Is there a gap in a qubit chain with the move 101 ↔ 110?

Each site of an infinite chain has the states |0⟩, |1⟩, and H = Σhᵢ, where hᵢ acts on 3 consecutive sites as P₁ + P₂, with orthogonal projectors on
P₁: 2|101⟩ − 3|110⟩
P₂: |010⟩
Bound Δ, the infimum of the positive spectrum over all finite defects and domain walls between zero-energy states.

All bounds are rounded outwards (lower ones down, upper ones up). The percentage width comes from the printed bounds, as does the percentage after “at least”, which is rounded down.

The moves conserve the count N(1). Up to period 3, the repeating patterns on which no term acts are 0 and 1.

Upper bounds. H maps a finite defect in such patterns only to other shapes and positions of it, and any positive level among these is at least Δ (z is the Bloch phase per step, tried at ±1). A search of hundreds of defects for low levels gave these examples:
- …000 1 000… cannot move. On it H = 1.
- …000 11 000… and …000 101 000… form a closed class, which stays in place. On it 13H = [[9,−6], [−6,30]]. Here the lowest level is (39 − 3√65)/26 ≤ 0.5698.
- …111 0 111… only hops, in steps of 1. On it 13H = 13 − 6z − 6z⁻¹. At z = 1 this is 1/13.

On 4 sites, h₁+h₂ splits the strings on which it acts into connected classes:
0010 (and 1 more with this spectrum): 1
0101 0110 (and 1 more with this spectrum): [[17,−6], [−6,9]]/13, characteristic polynomial 13x² − 26x + 9, eigenvalues (13 − 2√13)/13, (13 + 2√13)/13
1011 1101 1110: [[4,−6,0], [−6,13,−6], [0,−6,9]]/13, eigenvalues 0, 7/13, 19/13

On 5 sites, h₁+h₂+h₃ has these classes:
00010 (and 4 more with this spectrum): 1
00101 00110 (and 1 more with this spectrum): [[17,−6], [−6,9]]/13, characteristic polynomial 13x² − 26x + 9, eigenvalues (13 − 2√13)/13, (13 + 2√13)/13
01010 01100: [[30,−6], [−6,9]]/13, characteristic polynomial 13x² − 39x + 18, eigenvalues (39 − 3√65)/26, (39 + 3√65)/26
01011 01101 01110: [[17,−6,0], [−6,13,−6], [0,−6,9]]/13, characteristic polynomial (x − 1)(169x² − 338x + 81), eigenvalues (13 − 2√22)/13, 1, (13 + 2√22)/13
10101 10110 11001 11010 11100: [[21,−6,−6,0,0], [−6,13,0,−6,0], [−6,0,9,0,0], [0,−6,0,26,−6], [0,0,0,−6,9]]/13, eigenvalues 0.382, 0.530, 0.830, 1.91, …
10111 11011 11101 11110: [[4,−6,0,0], [−6,13,−6,0], [0,−6,13,−6], [0,0,−6,9]]/13, characteristic polynomial x(x − 1)(169x² − 338x + 97), eigenvalues 0, (13 − 6√2)/13, 1, (13 + 6√2)/13

A short certificate, checked exactly, is M = 0.47{h₁,h₂} + 0.53{h₂,h₃} + {h₁,h₃} + ΣᵢΣ_P aᵢ(P) Pᵢ ≥ 0, where h = ΣP:
projector | a₁, a₂, a₃ | 1 − Σa
P₁ | 0.27, 0.35, 0.35 | 0.03
P₂ | 0.39, 0.3, 0.28 | 0.03
The anticommutators have total weight 1 at each distance up to 2, as in H², and farther terms commute and have products ≥ 0. So the translates of M add up to at most H² − 0.03H, and Δ ≥ 0.03.

Lower bounds. Let εₘ be the least nonzero level of m consecutive terms with open ends. Terms more than 2 apart commute, so their products are ≥ 0, and ‖h‖ ≤ 1. Squaring the block and adding its translates, as Knabe did, then gives Δ ≥ (mεₘ − 2²)/(m − 2), which no length below makes positive. More flexibly, a semidefinite program makes Σᵢⱼhᵢhⱼ/(m − |i − j|) − γΣhᵢ/m + Y⊗1 − 1⊗Y ≥ 0 on the block, where Y acts on the excited states of m − 1 terms, within each class of strings that they connect. Over all translates Y cancels and only distant products are missing, so H² ≥ γH and Δ ≥ γ.
m | largest matrix | εₘ ≥ | in the class of | unknowns in Y | γ | seconds
3 | 5 | 0.2783 | 01011 | 11 | 0.0769230 | 0.03
4 | 9 | 0.2065 | 010111 | – | not run | <0.01
5 | 14 | 0.1683 | 0101111 | – | not run | 0.02
6 | 28 | 0.1454 | 01011111 | – | not run | 0.03
7 | 48 | 0.1304 | 010111111 | – | not run | 0.05
8 | 90 | 0.1199 | 0101111111 | – | not run | 0.09
9 | 165 | 0.1123 | 01011111111 | – | not run | 0.2

What mattered at m = 3. Each version of that inequality is limited by a worst block state (uncertified), whose products at distance 0, 1, … add up to about the best γ, in units of its energy. With Y = 0 it has 29, 50, 21% of its energy on successive terms, whereas Y forces equal shares.
version | % of its energy in the leading parts of h | products by distance | γ
Y = 0 | P₁: 70, P₂: 30 | 1.000, −1.082, ≈0 | none
full | P₁: 100 | 1.0000, −0.9231, ≈0 | 0.0769230

So 0.0769230 ≤ Δ ≤ 1/13, a width of under 0.001% of the upper bound. The level ε₉ exceeds Δ by at least 45%.